The transverse-field Ising model on a 10-site fragment of the face-centred cubic lattice, at Γ = 0.5

With Pauli matrices on 10 sites, H = C − Γ Σ Xᵢ and C = Σ J ZᵢZⱼ over 20 bonds:
J = 1 on 1–2, 1–3, 1–4, 1–5, 2–5, 3–4, 3–6, 3–7, 3–8, 4–5, 4–7, 4–8, 5–8, 6–7, 6–9, 6–10, 7–8, 7–10, 8–10, 9–10
Bound the lowest energy E₀.

Bounds are rounded outwards (lower ones down, upper ones up), and the values g(b) are rounded down before they are summed. Errors come from the printed bounds.

C is least, −8, in 36 configurations, such as {1,2,4,6,8} down, which frustrates 1–2, 1–4, 3–7, 4–8, 7–10, 9–10. So −8 − 10×0.5 = −13 ≤ E₀ ≤ −8. Give each site half of its bonds' energy, of size at most ½Σ|J|. Xᵢ anticommutes with that, so E₀ ≥ −2×√(0.5² + 1²) − 4×√(0.5² + 2²) − 4×√(0.5² + 2.5²) ≥ −20.681. That ignores frustration. Sharing out only 0.1C, and bounding the rest by C's minimum, E₀ ≥ −0.9×8 − 2×√(0.5² + 0.1²) − 4×√(0.5² + 0.2²) − 4×√(0.5² + 0.25²) ≥ −12.610.

No off-diagonal element is positive, so E₀ ≥ min Hψ/ψ over configurations, for any ψ > 0 (Barta). Take ψ = r^(C/2) with r = 0.65. If flipping site i raises C by 2bᵢ, then Hψ/ψ = Σ g(bᵢ) with g(b) = −b/2 − 0.5×0.65ᵇ, which is at least −2.559 at b = 5, −2.09 at 4, −1.638 at 3, −1.212 at 2, −0.825 at 1, −0.5 at 0, −0.27 at −1, −0.184 at −2, −0.321 at −3, −0.802 at −4, −1.81 at −5. The worst configuration at each value of C:
C | configurations | down spins of the worst | Hψ/ψ
−8 | 36 | {1,2,4,6,8} | 2g(4) + 2g(3) + 2g(1) + 4g(0) ≥ −11.106
−6 | 60 | {1,6,8} | g(5) + 2g(4) + g(1) + 4g(0) + 2g(−1) ≥ −10.104
−4 | 170 | {3,5,7} | g(4) + 2g(3) + 2g(1) + 3g(0) + 2g(−2) ≥ −8.884
−2 | 224 | {2,4,6} | g(5) + g(4) + g(2) + 3g(0) + 2g(−1) + g(−2) + g(−3) ≥ −8.406
0 | 156 | {2,3,4} | 2g(3) + 2g(2) + g(0) + 2g(−1) + 2g(−2) + g(−4) ≥ −7.91
2 | 152 | {3,5} | g(5) + g(4) + 2g(0) + 2g(−1) + 2g(−2) + g(−3) + g(−4) ≥ −7.68
4 | 94 | {1,6} | 2g(4) + 2g(0) + g(−1) + 2g(−2) + 2g(−3) + g(−5) ≥ −8.27
6 | 64 | {2,4} | g(5) + g(2) + 2g(0) + g(−2) + 3g(−3) + 2g(−4) ≥ −7.522
8 | 28 | {2,6} | g(4) + g(2) + g(0) + 3g(−2) + 2g(−3) + 2g(−5) ≥ −8.616
10 | 12 | {3} | g(5) + 4g(−2) + 3g(−3) + 2g(−4) ≥ −5.862
12 | 22 | {2,9} | 2g(2) + 4g(−2) + 4g(−5) ≥ −10.4
16 | 4 | {2} | g(2) + 3g(−2) + 2g(−4) + 4g(−5) ≥ −10.608
20 | 2 | {} | 2g(−2) + 4g(−4) + 4g(−5) ≥ −10.816
So Barta's bound is E₀ ≥ −11.106.

The eigenvector certifies −10.08384 ≤ E₀ ≤ −10.08383. It has mean X ≈ 0.54, and weight ≈ 0.80 on the 36 minima of C. Optimized Barta and Rayleigh bounds, with sizes counted after symmetry, and errors from that upper end relative to the 2.08383 that it gains below −8:
  log ψ ∝ C (1 parameter): −11.099 (49%) and −9.849 (11%)
  a weight per bond (7 parameters): −10.645 (27%) and −9.971 (5.4%)
  + ZᵢZⱼ at distance 2 (12 parameters): −10.340 (12%) and −10.051 (1.6%)
  + all ZᵢZⱼ (16 parameters): −10.259 (8.4%) and −10.060 (1.1%)
  + any function of each bᵢ (24 parameters): −10.160 (3.7%) and −10.0739 (0.48%)
Minimizing ⟨H⟩ subject only to ⟨O†O⟩ ≥ 0 needs no enumeration. It gives −11.445 (65%; 52 moments) with O spanned by 1 and single Paulis, −10.730 (31%; 128 moments) with bond ZZ too and −10.118 (1.6%; 859 moments, 0.6 s) with all bond strings.

The two simple lower bounds at other fields, each retuned, with wC shared out among the sites and the rest bounded by C's minimum:
Γ | w | anticommutation ≥ | r | Barta ≥ | E₀ ≤
0.25 | 0.05 | −10.31 | 0.563 | −9.43 | −8.87
1 | 0.2 | −17.22 | 0.741 | −14.90 | −13.33
3 | 0.6 | −35.66 | 0.8712 | −32.66 | −31.34
10 | 1 | −102.13 | 0.9538 | −100.99 | −100.46